Three qubits on a chain with XX coupling, and two modes with transverse and quadrature coupling

With Pauli matrices X, Y, Z and untruncated oscillators a and b, in units of a's quantum,
H = 0.25(Z₁ + Z₂ + Z₃) + 0.25(X₁X₂ + X₂X₃) + a†a + 2b†b + 0.3(X₁ − X₂ + X₃)(a + a†) + [0.3i(Y₁ − Y₃)b† + h.c.].
Bound the ground energy E from below, by sums of squares and by constraints on the ground state's moments.

Bounds are rounded outwards (lower ones down, upper ones up). Gaps and percentages come from the printed numbers, unless stated otherwise.

H is real and commutes with Z₁Z₂Z₃(−1)^(a†a + b†b) and the relabelling (3 → 1, 1 → 3, b → −b). A Ritz state with up to 10 quanta gives E ≤ −1.50618623, which is S ≈ 0.633 below the uncoupled level at −0.873. Dropping the squares A†A with A = 0.3(X₁ − X₂ + X₃) + a and 2A†A with A = 0.15i(Y₁ − Y₃) + b leaves −0.36 + 0.25(Z₁ + Z₂ + Z₃) + 0.43(X₁X₂ + X₂X₃) − 0.18X₁X₃ + 0.09Y₁Y₃, so E ≥ −1.6044, a gap of 0.16 S.

Any other squares A†A may be dropped too, if what remains acts on the qubits alone. Letting A combine a, a†, b, b† and qubit operators of the same symmetry gives −1.5202, closing 86% of that gap. Further terms in A, the best pair first, with the runners-up in brackets:
Z₁Z₂Z₃a and Z₁Z₂Z₃a†: −1.5151, 91% closed (in their place, the pair with Y₁Z₂Y₃a would reach about −1.5156 and that with Z₁Z₃a −1.5156).
Z₂a and Z₂a†: −1.5137, 92% closed (in their place, the pair with Z₁Z₃a would reach about −1.5137 and that with X₁X₃a −1.5139).
(Z₁a − Z₃a) and (Z₁a† − Z₃a†): −1.5111, 95% closed (in their place, the pair with (i(X₁Y₃a − Y₁X₃a)) would reach about −1.5117 and that with Y₁Z₂Y₃a −1.5127).
X₁Z₂X₃a and X₁Z₂X₃a†: −1.5098, 96% closed (in their place, the pair with Y₁Z₂Y₃a would reach about −1.5098 and that with X₁X₃a −1.5100).
(Y₁Y₂Z₃a + Z₁Y₂Y₃a) and (Y₁Y₂Z₃a† + Z₁Y₂Y₃a†): −1.5078, 98% closed (in their place, the pair with (i(X₁Y₂a + Y₂X₃a)) would reach about −1.5080 and that with Y₁Z₂Y₃a −1.5080).

Allowing every A that is linear in the oscillators is the same as minimizing ⟨H⟩ over moments of degree 2 with all ⟨A†A⟩ ≥ 0, and gives −1.506198. An eigenstate also has ⟨[H, O]⟩ = 0, which that optimum violates. Of the most violated cases, these four gain most, with shares from unrounded bounds:
[H, X₁Z₃a] = −0.3Z₃ − 0.3iX₁Y₃ + 0.3X₁X₂Z₃ − X₁Z₃a + 0.5iY₁Z₃a − 0.5iX₁X₂Y₃a − 0.6i(X₁Y₃a² + X₁Y₃a†a) − 0.6(X₁X₃ab − X₁X₃b†a + Z₁Z₃ab − Z₁Z₃b†a) has the mean 3.6e-4. Imposed alone, it closes under 1% of what is left.
[H, Z₁X₂a] = 0.3Z₁ − 0.3iY₁X₂ − 0.3Z₁X₂X₃ − 0.5iY₁a − Z₁X₂a + 0.5iZ₁Y₂a − 0.6i(Y₁X₂a² + Y₁X₂a†a) + 0.6(X₁X₂ab − X₁X₂b†a) has the mean −3.3e-4. Imposed alone, it closes under 1% of what is left.
[H, X₁Z₂Z₃a] = −0.3Z₂Z₃ + 0.3i(X₁Y₂Z₃ − X₁Z₂Y₃) − 0.5iY₂Z₃a − X₁Z₂Z₃a + 0.5iY₁Z₂Z₃a + 0.6i(X₁Y₂Z₃a² + X₁Y₂Z₃a†a − X₁Z₂Y₃a² − X₁Z₂Y₃a†a) − 0.6(X₁Z₂X₃ab − X₁Z₂X₃b†a + Z₁Z₂Z₃ab − Z₁Z₂Z₃b†a) has the mean −3.4e-4. Imposed alone, it closes under 1% of what is left.
[H, X₁Y₂Y₃a] = −0.3Y₂Y₃ + 0.3i(X₁Y₂Z₃ − X₁Z₂Y₃) + 0.5iZ₂Y₃a − 0.5i(X₁X₂Y₃a + X₁Y₂X₃a − Y₁Y₂Y₃a) − X₁Y₂Y₃a + 0.6i(X₁Y₂Z₃a² + X₁Y₂Z₃a†a − X₁Z₂Y₃a² − X₁Z₂Y₃a†a) − 0.6(Z₁Y₂Y₃ab − Z₁Y₂Y₃b†a) has the mean −3.5e-4. Imposed alone, it closes under 1% of what is left.
A ground state has ⟨O†[H, O]⟩ ≥ 0 as well, since O cannot lower its energy. The cases that limit the fourth moments are
O = a²: ⟨0.6(X₁a†²a − X₂a†²a + X₃a†²a) + 2a†²a²⟩ ≤ 0.
O = ab: ⟨0.3i(Y₁a†b†a − Y₃a†b†a) + 0.3(X₁a†b†b − X₂a†b†b + X₃a†b†b) + 3a†b†ab⟩ ≤ 0.
O = b²: ⟨0.6i(Y₁b†²b − Y₃b†²b) + 4b†²b²⟩ ≤ 0.

In the table O runs over the products whose commutator fits the degree, and ⟨Oᵢ†[H, Oⱼ]⟩ is a positive matrix. A row keeps the bound from a subset of its constraints if that came out higher.
constraints | moments | lower bound | gap/S | time
degree 2: squares | 137 | −1.506198 | 1.9e-5 | 80 ms
and [H, O] | 137 | −1.5061925 | 9.9e-6 | 80 ms
and O†[H, O] | 137 | −1.5061925 | 9.9e-6 | 0.2 s
degree 4: squares alone | 595 | −1.506198 | 1.9e-5 | 1 s
and O†[H, O] for O = a², ab, b² | 595 | −1.5061873 | 1.7e-6 | 2 s
and [H, O] | 595 | −1.50618647 | 3.8e-7 | 3 s
and O†[H, O] | 595 | −1.50618647* | 3.8e-7 | 30 s
*Proved, but the solver was too inaccurate to tell whether these constraints give more.
Squares of degree 4 alone gain nothing, as their quartic terms cannot cancel. The solver's residuals are bounded with the ground state's ‖aᵏψ‖ ≤ 0.9ᵏ and ‖bᵏψ‖ ≤ 0.3ᵏ, which follow from taking those powers for O. Maximizing ⟨H⟩ under the last row's constraints gives E ≤ −1.5044 with no trial state.

With ⟨H⟩ held below the Ritz bound, the sixth row encloses these moments of the equal mixture of ground states:
moment | first row's optimum (uncertified) | proved
⟨Z₁⟩ | −0.400 | [−0.4005, −0.4004]
⟨Z₂⟩ | −0.359 | [−0.3592, −0.3591]
⟨X₁X₂⟩ | −0.844 | [−0.8445, −0.8444]
⟨X₁a⟩ | −0.742 | [−0.7424, −0.7423]
⟨X₂a⟩ | 0.768 | [0.7676, 0.7677]
⟨iY₁b⟩ | 0.104 | [0.1042, 0.1043]
⟨a²⟩ | 0.676 | [0.6757, 0.6758]
⟨a†a⟩ | 0.643 | [0.6427, 0.6429]
⟨b†b⟩ | 0.020 | [0.0198, 0.0199]